Which occupied and virtual blocks of T1 and T2 matter: 6 electrons in 7 orbitals of the molecule [OH][Be][SH] with its Be–S–H5 angle at 180°

The molecule BeH₂OS (SMILES [OH][Be][SH]), with its Be–S–H5 angle set to 180°. It lies in the xy plane. Bond lengths in Å: Be–S 1.93; S–H5 1.32. We keep 6 electrons in 7 localized RHF/6-31G* orbitals, and freeze the other 24. Filled in the mean field: 1 = σ(Be–S), 2 = σ(S–H5), 3 = pz(S). Empty: 4 = p(Be), 5 = pz(Be), 6 = σ*(S–H5), 7 = σ*(Be–S).

H = Σ h_pq E_pq + ½ Σ (pq|rs)(E_pq E_rs − δ_qr E_ps), where E_pq = a_p†a_q + b_p†b_q, and a and b annihilate up and down electrons. Our bounds are for this finite model, defined by these rounded integrals, with h_pq = h_qp, (pq|rs) = (qp|rs) = (rs|pq) and all others zero. Repulsion integrals under 8 were replaced by their mean field. All energies are in millihartree.
h11 = −2862, h22 = −2743, h33 = −2341, h44 = −1243, h55 = −1239, h66 = −1963, h77 = −1218, h12 = −208, h16 = −31, h17 = 263, h26 = −241, h27 = −26, h35 = 230, h46 = −5, h47 = 12, h67 = 160
(11|11) = 552, (11|22) = 355, (11|33) = 439, (11|44) = 295, (11|55) = 296, (11|66) = 357, (11|77) = 395, (22|22) = 607, (22|33) = 382, (22|44) = 204, (22|55) = 205, (22|66) = 572, (22|77) = 252, (33|33) = 440, (33|44) = 241, (33|55) = 253, (33|66) = 368, (33|77) = 310, (44|44) = 358, (44|55) = 324, (44|66) = 198, (44|77) = 328, (55|55) = 357, (55|66) = 199, (55|77) = 328, (66|66) = 598, (66|77) = 250, (77|77) = 376
(12|12) = 27, (13|13) = 80, (14|14) = 11, (15|15) = 11, (16|16) = 35, (17|17) = 55, (23|23) = 25, (26|26) = 140, (27|27) = 10, (35|35) = 28, (36|36) = 19, (37|37) = 13, (45|45) = 17, (47|47) = 20, (57|57) = 20
(11|12) = −25, (11|16) = −46, (11|17) = −66, (11|26) = 89, (11|27) = −8, (11|35) = −33, (11|67) = 13, (22|12) = 54, (22|16) = 47, (22|17) = −42, (22|26) = −30, (22|27) = 33, (22|35) = −60, (33|12) = 16, (33|17) = −58, (33|26) = 71, (33|35) = −53, (44|12) = −22, (44|16) = −23, (44|17) = 21, (44|26) = 36, (44|27) = −22, (44|35) = 22, (55|12) = −22, (55|16) = −23, (55|17) = 21, (55|26) = 36, (55|27) = −22, (55|35) = 28, (66|12) = 39, (66|16) = 37, (66|17) = −48, (66|26) = −75, (66|27) = 26, (66|35) = −56, (66|67) = 8, (77|12) = −31, (77|16) = −38, (77|26) = 53, (77|27) = −22, (77|35) = 8
(12|16) = 29, (12|17) = −9, (12|27) = 11, (12|35) = −17, (13|23) = 20, (13|25) = −16, (13|36) = 16, (13|37) = −14, (13|56) = −13, (13|57) = 22, (15|23) = −9, (15|37) = 9, (16|27) = 8, (16|35) = −15, (17|26) = −18, (17|27) = −14, (17|35) = 27, (17|67) = −11, (23|25) = −9, (23|36) = 19, (26|35) = −12, (27|35) = −10

We want the energy E of the lowest singlet to within 0.07, using only some blocks of the three-index conditions. A block takes each factor from one class of the mean field's orbitals: occupied (o), {1,2,3}; virtual (v), {4,5,6,7}. The variational 2-RDM (two-electron reduced density matrix) lower bound, or bootstrap, is a semidefinite program. Its unknowns are the one- and two-body moments (expectation values), and it minimizes ⟨H⟩ under conditions that the true state meets. The moments that it finds, the minimizer, need not be those of any state. They can be taken real, and averaged over spin rotations and the changes of orbitals' signs that leave H unchanged. We start with the sum rules ⟨N⟩ = 6, ⟨E_pq N⟩ = 6⟨E_pq⟩ and ⟨S²⟩ = 0, and with ⟨O†O⟩ ≥ 0 for every O that removes two electrons (the P condition), adds two (Q) or moves one (G). At each step we try further conditions, shortlist them, and from that list keep the cheapest that meets the target, or else the cheapest that gains at least two thirds as much as the best. A new block can be a matrix of its own, or share one with other blocks, which adds the entries between them. If it joins the last matrix that we kept, we count only the rise in cost.

For orbital 1, say, α1 = a1†a1, β1 = b1†b1, α1′ = 1 − α1, n1 = E11, m1 = 2 − n1, S1 is its spin, and d1 projects on double occupation. A configuration lists the number of electrons in each orbital. The upper bound comes from a trial state, here the lowest singlet eigenvector, at −9873.774. Its main configurations, with their weights rounded down, are 2220000 98.5%, 2020020 0.91%, 1210101 0.10%, 2200200 0.07%, 1210110 0.06%, 0220002 0.05%. Numbers are computed in floating point unless they are called proved. Proved bounds are rounded outwards. Unproved energies and gains can be off by 1 in their last digit, as we round them so that they add up. Working uses the printed numbers, an expectation value given without working uses the unrounded moments, and a 0 may be a small number rounded.

Step 1. P, Q and G give −9875.044, which leaves a gap of 1.270. We show a few of the moments, rounded, in units of 10⁻⁵. We mostly pick ones that differ a lot from the trial state's, or that a test below depends on.
moment | meaning | trial state | minimizer
d6 | σ*(S–H5) doubly occupied | 984 | 1019
m1m2 | holes in σ(Be–S) times holes in σ(S–H5) | 86 | 354
m1n6 | holes in σ(Be–S) times electrons in σ*(S–H5) | 246 | 554
m1n7 | holes in σ(Be–S) times electrons in σ*(Be–S) | 430 | 602
n5n6 | electrons in pz(Be) times electrons in σ*(S–H5) | 91 | 372
S6·S7 | spin correlation of σ*(S–H5) and σ*(Be–S) | −14 | 24
E61E53 | electrons from σ(Be–S) to σ*(S–H5) and from pz(S) to pz(Be) | 5109 | 6651
Against the trial state, the minimizer changes the terms of H that move no electrons by +1.50. Among the others, it saves most on moving two electrons from σ(Be–S) and pz(S) to pz(Be) and σ*(S–H5) (−0.46), then two electrons from σ(Be–S) and pz(S) to pz(Be) and σ*(Be–S) (−0.43), then a pair from σ(Be–S) to σ*(Be–S) (−0.43).
With K = n4 + n5 + n6 + n7 electrons excited, ⟨K(K − 1)⟩/⟨K⟩ would be 1 for double excitations alone. It is 1.00 in the trial state and 1.33 in the minimizer, whose excitations come in larger bunches.

To find the numbered tests, we scan thousands of simple three-index inequalities at the minimizer, and pick a few that it breaks, favouring short ones with a large estimated gain.

Erdahl's T1 condition is ⟨O†O + OO†⟩ ≥ 0 for any sum O of products of three annihilators. The three-body terms cancel.
(1) This tests the amplitude for moving two electrons from pz(S) and pz(Be) to σ(Be–S) and σ*(S–H5) with the T1 operators u = a1a6a7 and v = a3a5a7, writing (u,v) for ⟨u†v + vu†⟩.
(u,u) = ⟨α1α6α7 + α1′α6′α7′⟩ = ⟨α1′ − α1′α6 − α1′α7 + α6α7⟩ = 248 − 169 − 182 + 75 = −28, which is already impossible
(v,v) = ⟨α3α5α7 + α3′α5′α7′⟩ = ⟨α3′ − α3′α5 − α3′α7 + α5α7⟩ = 297 − 248 − 62 + 23 = 10
(u,v) = ⟨a1†a6†a5a3⟩ = 16
For O = 2u − v, (O,O) = 4(−28) + 10 − 4(16) = −166, which is impossible. The trial state gives 43.

T2 is like T1, but for products of a creator followed by two annihilators.
(2) This tests the amplitude for moving an electron from σ*(S–H5) to σ*(Be–S) with the T2 operators u = b6†a1a6, v = b7†a1a7 and w = b7†a1a6.
(u,u) = ⟨α1α6β6′ + α1′α6′β6⟩ = ⟨α6 − α1′α6 + α1′β6 − α6β6⟩ = 1081 − 169 + 108 − 1019 = 1
(v,v) = ⟨α1α7β7′ + α1′α7′β7⟩ = ⟨α7 − α1′α7 + α1′β7 − α7β7⟩ = 230 − 182 + 118 − 129 = 37
(w,w) = ⟨α1α6β7′ + α1′α6′β7⟩ = ⟨α6 − α1′α6 + α1′β7 − α6β7⟩ = 1081 − 169 + 118 − 59 = 971
(u,v) = ⟨−a6†b7†b6a7⟩ = 16
(u,w) = ⟨b7†b6α1′ − b7†b6α6⟩ = 9 − (−113) = 122
(v,w) = ⟨a7†a6 − a7†a6α1′ − a7†a6β7⟩ = −175 − (−43) − (−5) = −127
For O = 6u − 3v − w, (O,O) = 36(1) + 9(37) + 971 − 36(16) − 12(122) + 6(−127) = −1462, which is impossible. The trial state gives 923.

A condition's cost is its number of Lagrange multipliers: one for an equation or inequality, and r(r + 1)/2 for each spin block with r rows, which makes 3724 for P, Q and G. Its least eigenvalue is that of its matrix at the current minimizer, in the moments' units, with a row for each distinct product of operators. Its gain is the rise in the bound when we add it and solve again.
condition | cost | least eigenvalue | gain
T1 on ooo | 37 | 98530 | 0.000
T1 on oov | 744 | −49 | 0.266
T1 on ovv | 1347 | −52 | 0.219
T1 on vvv | 220 | 98552 | 0.000
T2 on o†oo | 423 | 4.4 | 0.000
T2 on o†ov | 3294 | −47 | 0.264
T2 on o†vv | 1347 | 98547 | 0.000
T2 on v†oo | 744 | 98516 | 0.000
T2 on v†ov | 5832 | −47 | 0.240
T2 on v†vv | 2380 | −36 | 0.030
We keep T1 on oov, and the gap falls to 1.004.

Step 2.
moment | meaning | trial state | minimizer
d6 | σ*(S–H5) doubly occupied | 984 | 1026
m1m2 | holes in σ(Be–S) times holes in σ(S–H5) | 86 | 327
m1n6 | holes in σ(Be–S) times electrons in σ*(S–H5) | 246 | 528
m1n7 | holes in σ(Be–S) times electrons in σ*(Be–S) | 430 | 553
E61² | a pair from σ(Be–S) to σ*(S–H5) | −2860 | −3845
⟨K(K − 1)⟩/⟨K⟩ is 1.34, against 1.00 in the trial state.

(3) This tests the amplitude for moving an electron from σ*(S–H5) to σ*(Be–S) with the T1 operators u = a1a6b7, v = a1a7b7 and w = a1a6b6.
(u,u) = ⟨α1α6β7 + α1′α6′β7′⟩ = ⟨α1′ − α1′α6 − α1′β7 + α6β7⟩ = 247 − 166 − 111 + 67 = 37
(v,v) = ⟨α1α7β7 + α1′α7′β7′⟩ = ⟨α1′ − α1′α7 − α1′β7 + α7β7⟩ = 247 − 165 − 111 + 117 = 88
(w,w) = ⟨α1α6β6 + α1′α6′β6′⟩ = ⟨α1′ − α1′α6 − α1′β6 + α6β6⟩ = 247 − 166 − 98 + 1026 = 1009
(u,v) = ⟨−a7†a6α1′ + a7†a6β7⟩ = −(−57) + (−13) = 44
(u,w) = ⟨−b7†b6α1′ + b7†b6α6⟩ = −(−17) + (−123) = −106
(v,w) = ⟨a7†b7†b6a6⟩ = 143
For O = 5u − 3v + w, (O,O) = 25(37) + 9(88) + 1009 − 30(44) + 10(−106) − 6(143) = −512, which is impossible. The trial state gives 987.

(4) This tests the amplitude for moving an electron from σ*(S–H5) to σ*(Be–S) with the T2 operators u = b6†a1a6, v = b2†a1a6 and w = b7†a1a6.
(u,u) = ⟨α1α6β6′ + α1′α6′β6⟩ = ⟨α6 − α1′α6 + α1′β6 − α6β6⟩ = 1100 − 166 + 98 − 1026 = 6
(v,v) = ⟨α1β2′α6 + α1′β2α6′⟩ = ⟨α1′ − α1′β2′ − α1′α6 + β2′α6⟩ = 247 − 83 − 166 + 989 = 987
(w,w) = ⟨α1α6β7′ + α1′α6′β7⟩ = ⟨α6 − α1′α6 + α1′β7 − α6β7⟩ = 1100 − 166 + 111 − 67 = 978
(u,v) = ⟨b6†b2α1′ − b6†b2α6⟩ = 30 − 99 = −69
(u,w) = ⟨b7†b6α1′ − b7†b6α6⟩ = −17 − (−123) = 106
(v,w) = ⟨b7†b2α1′ − b7†b2α6⟩ = −15 − (−25) = 10
For O = 11u + v − w, (O,O) = 121(6) + 987 + 978 + 22(−69) − 22(106) − 2(10) = −1179, which is impossible. The trial state gives 1931.

From here on we list a block on its own only if its least eigenvalue is negative, and among the six lowest for single blocks. We try only a few shared matrices: up to five that add a block to the last matrix that we kept and, from step 3, up to two that pair new blocks of the other type, T1 or T2. Where there are more to choose from, we compare their least eigenvalues, and favour low ones. We solve with 12 conditions, and list 7.
condition | cost | least eigenvalue | gain
T1 on ovv | 1347 | −38 | 0.081
T2 on o†ov | 3294 | −21 | 0.091
T2 on v†ov | 5832 | −30 | 0.121
T2 on v†vv | 2380 | −21 | 0.017
T1 on oov and ooo in one matrix | 337 | −25 | 0.133
T1 on oov and ovv in one matrix | 3291 | −54 | 0.317
T1 on oov and vvv in one matrix | 988 | −47 | 0.228
We keep T1 on oov and vvv in one matrix, and the gap falls to 0.776.

Step 3.
moment | meaning | trial state | minimizer
m3 | holes in pz(S) | 469 | 603
m1n6 | holes in σ(Be–S) times electrons in σ*(S–H5) | 246 | 466
m3n6 | holes in pz(S) times electrons in σ*(S–H5) | 181 | 374
E61² | a pair from σ(Be–S) to σ*(S–H5) | −2860 | −3577
E61E53 | electrons from σ(Be–S) to σ*(S–H5) and from pz(S) to pz(Be) | 5109 | 6070
⟨K(K − 1)⟩/⟨K⟩ is 1.22, against 1.00 in the trial state.

(5) This tests the amplitude for moving two electrons from pz(S) and pz(Be) to σ(Be–S) and σ*(Be–S) with the T1 operators u = a1a6a7, v = a3a5a6 and w = a1a2a7.
(u,u) = ⟨α1α6α7 + α1′α6′α7′⟩ = ⟨α1′ − α1′α6 − α1′α7 + α6α7⟩ = 239 − 148 − 151 + 65 = 5
(v,v) = ⟨α3α5α6 + α3′α5′α6′⟩ = ⟨α3′ − α3′α5 − α3′α6 + α5α6⟩ = 301 − 248 − 94 + 56 = 15
(w,w) = ⟨α1α2α7 + α1′α2′α7′⟩ = ⟨α7 + α1′α2′ − α1′α7 − α2′α7⟩ = 200 + 61 − 151 − 87 = 23
(u,v) = ⟨−a1†a7†a5a3⟩ = 11
(u,w) = ⟨−a6†a2α1′ + a6†a2α7⟩ = −13 + 5 = −8
(v,w) = 0
For O = 3u − 2v + w, (O,O) = 9(5) + 4(15) + 23 − 12(11) + 6(−8) − 4(0) = −52, which is impossible. The trial state gives 46.

We solve with 12 conditions, and list 8.
condition | cost | least eigenvalue | gain
T1 on ovv | 1347 | −27 | 0.040
T2 on o†ov | 3294 | −17 | 0.066
T2 on v†ov | 5832 | −25 | 0.057
T2 on v†vv | 2380 | −16 | 0.008
T1 on oov, vvv and ooo in one matrix | 501 | −28 | 0.148
T1 on oov, vvv and ovv in one matrix | 4323 | −50 | 0.357
T2 on o†ov and v†vv in one matrix | 11146 | −47 | 0.164
T2 on v†oo and v†vv in one matrix | 5716 | −44 | 0.036
We keep T1 on oov, vvv and ovv in one matrix, and the gap falls to 0.419.

Step 4. The unit is now 10⁻⁴.
moment | meaning | trial state | minimizer
m1m2 | holes in σ(Be–S) times holes in σ(S–H5) | 9 | 18
m1n6 | holes in σ(Be–S) times electrons in σ*(S–H5) | 25 | 38
n6n7 | electrons in σ*(S–H5) times electrons in σ*(Be–S) | 8 | 18
E61² | a pair from σ(Be–S) to σ*(S–H5) | −286 | −337
E61E72 | electrons from σ(Be–S) to σ*(S–H5) and from σ(S–H5) to σ*(Be–S) | −394 | −426
Against the trial state, the minimizer changes the terms of H that move no electrons by +0.65. Among the others, it saves most on moving a pair from σ(Be–S) to σ*(S–H5) (−0.18), then two electrons from σ(Be–S) and σ(S–H5) to σ*(S–H5) and σ*(Be–S) (−0.14), then a pair from σ(Be–S) to σ*(Be–S) (−0.13).

We solve with 10 conditions, and list 6.
condition | cost | least eigenvalue | gain
T2 on o†ov | 3294 | −0.65 | 0.017
T2 on v†ov | 5832 | −0.08 | 0.000
T2 on v†vv | 2380 | −0.01 | 0.000
T1 on oov, vvv, ovv and ooo in one matrix | 903 | −2.7 | 0.179
T2 on o†ov and v†oo in one matrix | 7062 | −2.2 | 0.088
T2 on o†vv and v†ov in one matrix | 12651 | −1.6 | 0.073
The last addition has cut the gain of T2 on v†ov from 0.057 to 0.000. We keep T1 on oov, vvv, ovv and ooo in one matrix, and the gap falls to 0.240.

Step 5. The unit is now 10⁻⁶.
moment | meaning | trial state | minimizer
d4 | p(Be) doubly occupied | 35 | 102
m3 | holes in pz(S) | 4686 | 5167
m3n6 | holes in pz(S) times electrons in σ*(S–H5) | 1809 | 2489
E71² | a pair from σ(Be–S) to σ*(Be–S) | −48442 | −50170
E46E74 | electrons from σ*(S–H5) to p(Be) and from p(Be) to σ*(Be–S) | 0 | −26

(6) This tests the amplitude for moving an electron from σ*(S–H5) to σ*(Be–S) with the T2 operators u = b4†a4b6, v = α4a7 and w = β4a7.
(u,u) = ⟨α4β4′β6 + α4′β4β6′⟩ = ⟨β4 − α4β4 + α4β6 − β4β6⟩ = 105 − 102 + 46 − 60 = −11, which is already impossible
(v,v) = ⟨α4α7 + α4α7′⟩ = ⟨α4⟩ = 105
(w,w) = ⟨β4α7 + β4α7′⟩ = ⟨β4⟩ = 105
(u,v) = ⟨a7†b4†b6a4⟩ = −8
(u,w) = ⟨−a7†b4†b6a4⟩ = 8
(v,w) = ⟨α4β4⟩ = 102
For O = 2u + v − w, (O,O) = 4(−11) + 105 + 105 + 4(−8) − 4(8) − 2(102) = −102, which is impossible. The trial state gives 3.3.

We solve with 8 conditions, and list 5.
condition | cost | least eigenvalue | gain
T2 on o†ov | 3294 | −21 | 0.003
T2 on v†ov | 5832 | −9.2 | 0.001
T2 on v†vv | 2380 | −33 | 0.002
T2 on o†vv and v†ov in one matrix | 12651 | −64 | 0.019
T2 on o†ov and v†oo in one matrix | 7062 | −45 | 0.015
We keep T2 on o†ov and v†oo in one matrix, and the gap falls to 0.225.

Step 6.
moment | meaning | trial state | minimizer
d4 | p(Be) doubly occupied | 35 | 87
m3 | holes in pz(S) | 4686 | 5132
m3n6 | holes in pz(S) times electrons in σ*(S–H5) | 1809 | 2419
S4·S6 | spin correlation of p(Be) and σ*(S–H5) | 0 | 17
E53 | an electron from pz(S) to pz(Be) | 23934 | 24330

(7) This tests the amplitude for moving an electron from σ*(S–H5) to σ*(Be–S) with the T2 operators u = b4†a4b6, v = b4†a4b7 and w = α4a6.
(u,u) = ⟨α4β4′β6 + α4′β4β6′⟩ = ⟨β4 − α4β4 + α4β6 − β4β6⟩ = 90 − 87 + 39 − 50 = −8, which is already impossible
(v,v) = ⟨α4β4′β7 + α4′β4β7′⟩ = ⟨β4 − α4β4 + α4β7 − β4β7⟩ = 90 − 87 + 3 − 1 = 5
(w,w) = ⟨α4α6 + α4α6′⟩ = ⟨α4⟩ = 90
(u,v) = ⟨b7†b6α4 − b7†b6β4⟩ = −3 − 6 = −9
(u,w) = ⟨a4†b6†b4a6⟩ = −11
(v,w) = ⟨a4†b7†b4a6⟩ = −9
For O = 5u + 3v + w, (O,O) = 25(−8) + 9(5) + 90 + 30(−9) + 10(−11) + 6(−9) = −499, which is impossible. The trial state gives 59.

We solve with 8 conditions, and list 6.
condition | cost | least eigenvalue | gain
T2 on v†ov | 5832 | −7.8 | 0.000
T2 on v†vv | 2380 | −29 | 0.002
T2 on o†ov, v†oo and o†oo in one matrix | 3771 | −24 | 0.008
T2 on o†ov, v†oo and o†vv in one matrix | 7395 | −18 | 0.010
T2 on o†ov, v†oo and v†ov in one matrix | 18504 | −34 | 0.020
T2 on o†ov, v†oo and v†vv in one matrix | 10444 | −63 | 0.039
We keep T2 on o†ov, v†oo and v†vv in one matrix, and the gap falls to 0.186.

Step 7. The unit is now 10⁻⁵.
moment | meaning | trial state | minimizer
m3 | holes in pz(S) | 469 | 507
m1m3 | holes in σ(Be–S) times holes in pz(S) | 184 | 227
m3n6 | holes in pz(S) times electrons in σ*(S–H5) | 181 | 231
E53 | an electron from pz(S) to pz(Be) | 2393 | 2397
E62² | a pair from σ(S–H5) to σ*(S–H5) | −19082 | −19141
Against the trial state, the minimizer changes the terms of H that move no electrons by +0.465. Among the others, it saves most on moving a pair from σ(S–H5) to σ*(S–H5) (−0.081), then an electron from pz(S) to pz(Be) (−0.068), then two electrons from σ(Be–S) and σ(S–H5) to σ*(S–H5) and σ*(Be–S) (−0.063).

We solve with 6 conditions, and list 4.
condition | cost | least eigenvalue | gain
T2 on v†ov | 5832 | −0.04 | 0.000
T2 on o†ov, v†oo, v†vv and o†oo in one matrix | 5715 | −3.9 | 0.038
T2 on o†ov, v†oo, v†vv and o†vv in one matrix | 10899 | −2.2 | 0.018
T2 on o†ov, v†oo, v†vv and v†ov in one matrix | 25800 | −4.4 | 0.057
We keep T2 on o†ov, v†oo, v†vv and o†oo in one matrix, and the gap falls to 0.148.

We stop here, at our limit of seven steps.

T2′ extends T2 by letting each of its two squares add its own single annihilators, on any of the same orbitals, to O.
These seven additions cost 30179, and fall short of the target. Leaving out each matrix in turn would lose 0.091 and 0.092. For comparison, P, Q and G would leave 0.240 with all of T1 at a cost of 6958, or 0.011 with all of T2′ at a cost of 74781.

For the conditions that we kept, the Lagrange multipliers write H as a constant plus terms with nonnegative expectation values (a sum-of-squares certificate, too long to print). Rounding them and the trial state, checking in exact arithmetic and rounding the result outwards proves −9873.923 ≤ E ≤ −9873.774.
Evaluating the certificate in the trial state shows where the remaining gap is, rounded so as to add up: 0.011 in P, 0.006 in Q, 0.041 in G, 0.036 in T1 on oov, vvv, ovv and ooo in one matrix and 0.054 in T2 on o†ov, v†oo, v†vv and o†oo in one matrix.